Ising model on the centred rectangular lattice: how to share the energy among clusters

The infinite centred rectangular lattice consists of the integer points (x, y) with x + y even, with metric R² = x² + 2y². Each site has a spin σ = ±1, and H = Σ J σᵢσⱼ − Σ h σᵢ, counting each pair once, with couplings labelled by symmetry class.

class | R² | example | pairs per site
1 | 3 | (0,0) to (1,1) | 2
2 | 4 | (0,0) to (2,0) | 1
3 | 8 | (0,0) to (0,2) | 1
4 | 11 | (0,0) to (3,1) | 2

Bound the ground-state energy per site, E₀, for (J₁, J₂, J₃, J₄, h) = (3, 2, 1, 1, 12), (5, 2, 2, 1, 11) and (4, 1, 1, −1, 2).

With spatial averages M = ⟨σ⟩ and C = ⟨σᵢσⱼ⟩, the energy per site is E = 2J₁C₁ + J₂C₂ + J₃C₃ + 2J₄C₄ − hM. If a cluster's energy ε averages to E over its symmetry images, then E₀ ≥ min ε. Equal shares divide each coefficient by the number of such terms in the cluster. Optimized shares, from a linear program, move weight between terms that are congruent under the lattice's symmetries. Consistent marginals also allow differences of congruent products that are not in H, which average to zero too. Every bound is checked exactly on all states. The clusters need not be nested, and a site's letter also stands for its value.

sites | cluster | terms in M, C₁, C₂, C₃, C₄ | states up to symmetry
4 | a (0,0), b (1,1), c (3,1), d (0,2) | 4, 2, 1, 1, 2 | 12
6 | a (0,0), b (2,0), c (−1,1), d (3,1), e (0,2), f (2,2) | 6, 4, 2, 2, 4 | 24
7 | a (0,0), b (2,0), c (−1,1), d (1,1), e (3,1), f (0,2), g (2,2) | 7, 8, 4, 2, 4 | 48
10 | a (−2,0), b (0,0), c (2,0), d (−3,1), e (−1,1), f (1,1), g (3,1), k (−2,2), l (0,2), m (2,2) | 10, 12, 7, 3, 8 | 312
12 | a (0,−2), b (2,−2), c (−1,−1), d (1,−1), e (3,−1), f (0,0), g (2,0), k (−1,1), l (1,1), m (3,1), o (0,2), p (2,2) | 12, 16, 7, 7, 8 | 1104

The 4-site cluster can be checked by hand. The table below lists its states up to symmetry, with their sums of the terms in M, C₁, C₂, C₃, C₄, and their energies.
For (3, 2, 1, 1, 12), equal shares for (M, C₁, C₂, C₃, C₄) are (−3, 3, 2, 1, 1), which gives ε₁ ≥ −11. Adding (2/5)(a + d) + (7/5)c − (11/5)b, which averages to 0, gives ε₁′ ≥ −33/5.
For (5, 2, 2, 1, 11), equal shares are (−11/4, 5, 2, 2, 1), which gives ε₂ ≥ −27/2. Adding (3/20)(a + d) + (43/20)c − (49/20)b, which averages to 0, gives ε₂′ ≥ −43/5.
For (4, 1, 1, −1, 2), equal shares are (−1/2, 4, 1, 1, −1), which gives ε₃ ≥ −11. Adding (1/4)(a + d) − (1/2)b, which averages to 0, gives ε₃′ ≥ −10.

abcd | sums of its terms | ε₁ | 5ε₁′ | 4ε₂ | 5ε₂′ | 2ε₃ | 2ε₃′
++++ | 4, 2, 1, 1, 2 | −1 | −5 | 20 | 25 | 12 | 12
+++− | 2, 0, 1, −1, 0 | −5 | −29 | −22 | −29 | −2 | −3
++−+ | 2, 2, −1, 1, −2 | −3 | −29 | 10 | −9 | 18 | 18
++−− | 0, 0, −1, −1, 0 | −3 | −33 | −16 | −43 | −4 | −5
+−++ | 2, −2, −1, 1, 2 | −11 | −33 | −54 | −43 | −22 | −20
+−+− | 0, 0, −1, −1, 0 | −3 | 3 | −16 | 3 | −4 | −3
+−−+ | 0, −2, 1, 1, −2 | −5 | −17 | −32 | −37 | −8 | −6
+−−− | −2, 0, 1, −1, 0 | 7 | 39 | 22 | 29 | 2 | 3
−++− | 0, −2, 1, 1, −2 | −5 | −33 | −32 | −43 | −8 | −10
−+−− | −2, −2, −1, 1, 2 | 1 | −17 | −10 | −37 | −18 | −20
−−+− | −2, 2, −1, 1, −2 | 9 | 59 | 54 | 89 | 22 | 22
−−−− | −4, 2, 1, 1, 2 | 23 | 115 | 108 | 135 | 20 | 20

For (3, 2, 1, 1, 12), take σ = −1 only at (0,0), with periods (2,2), (2,−2) (4-site cell). Its moments (M, C₁, C₂, C₃, C₄) are (1/2, 0, 0, 0, 0), so E₀ ≤ −6. The table gives a lowest state of each cluster under equal shares, and its lower bounds. Gaps, in brackets, are relative to the ordering energy (a uniformly random configuration’s energy minus this one’s), 6. Consistent marginals gain nothing over optimized shares on these clusters.

sites | lowest state | equal | optimized
4 | +−++ | −11 (83%) | −33/5 (10%)
6 | ++−−++ | −9 (50%) | −23/3 (28%)
7 | ++−−−++ | −47/7 (12%) | −6
10 | +++−−−−+++ | −37/5 (23%) | −6
12 | +−+++−−++++− | −47/7 (12%) | −6

So E₀ = −6. On 4 sites equal shares pick +−++, which, averaged over the cluster's symmetries, gives ⟨b⟩ = −1 but ⟨a⟩ = 1, although these are congruent.

For (5, 2, 2, 1, 11), take σ = −1 only where x ≡ 0 mod 2 (2-site cell). Its moments are (0, −1, 1, 1, −1), so E₀ ≤ −8. Gaps, in brackets, are relative to the ordering energy, 8. Consistent marginals gain nothing over optimized shares on these clusters. An entry “same” repeats the bound to its left.

sites | lowest state | equal | optimized
4 | +−++ | −27/2 (69%) | −43/5 (7.5%)
6 | ++−−++ | −35/3 (46%) | −9 (13%)
7 | ++−−−++ | −67/7 (20%) | −8
10 | +++−−−−+++ | −51/5 (28%) | −8
12 | ++−−−++−−−++ | −8 | same

So E₀ = −8.

For (4, 1, 1, −1, 2), take σ = −1 only where 3x − y ≡ 0, 2 mod 8 (4-site cell). Its moments are (0, −1/2, 0, 0, 1/2), so E₀ ≤ −5. Gaps, in brackets, are relative to the ordering energy, 5. Consistent marginals gain nothing over optimized shares on these clusters.

sites | lowest state | equal | optimized
4 | +−++ | −11 (120%) | −10 (100%)
6 | +−−++− | −10 (100%) | same
7 | +−−+++− | −81/14 (16%) | −5
10 | ++−−−+++−− | −41/7 (17%) | −5
12 | +−−+++−−+++− | −121/21 (15%) | −5

So E₀ = −5.

The linear programs for the two largest clusters took 0.2 s on 10 sites and 0.8 s on 12 sites.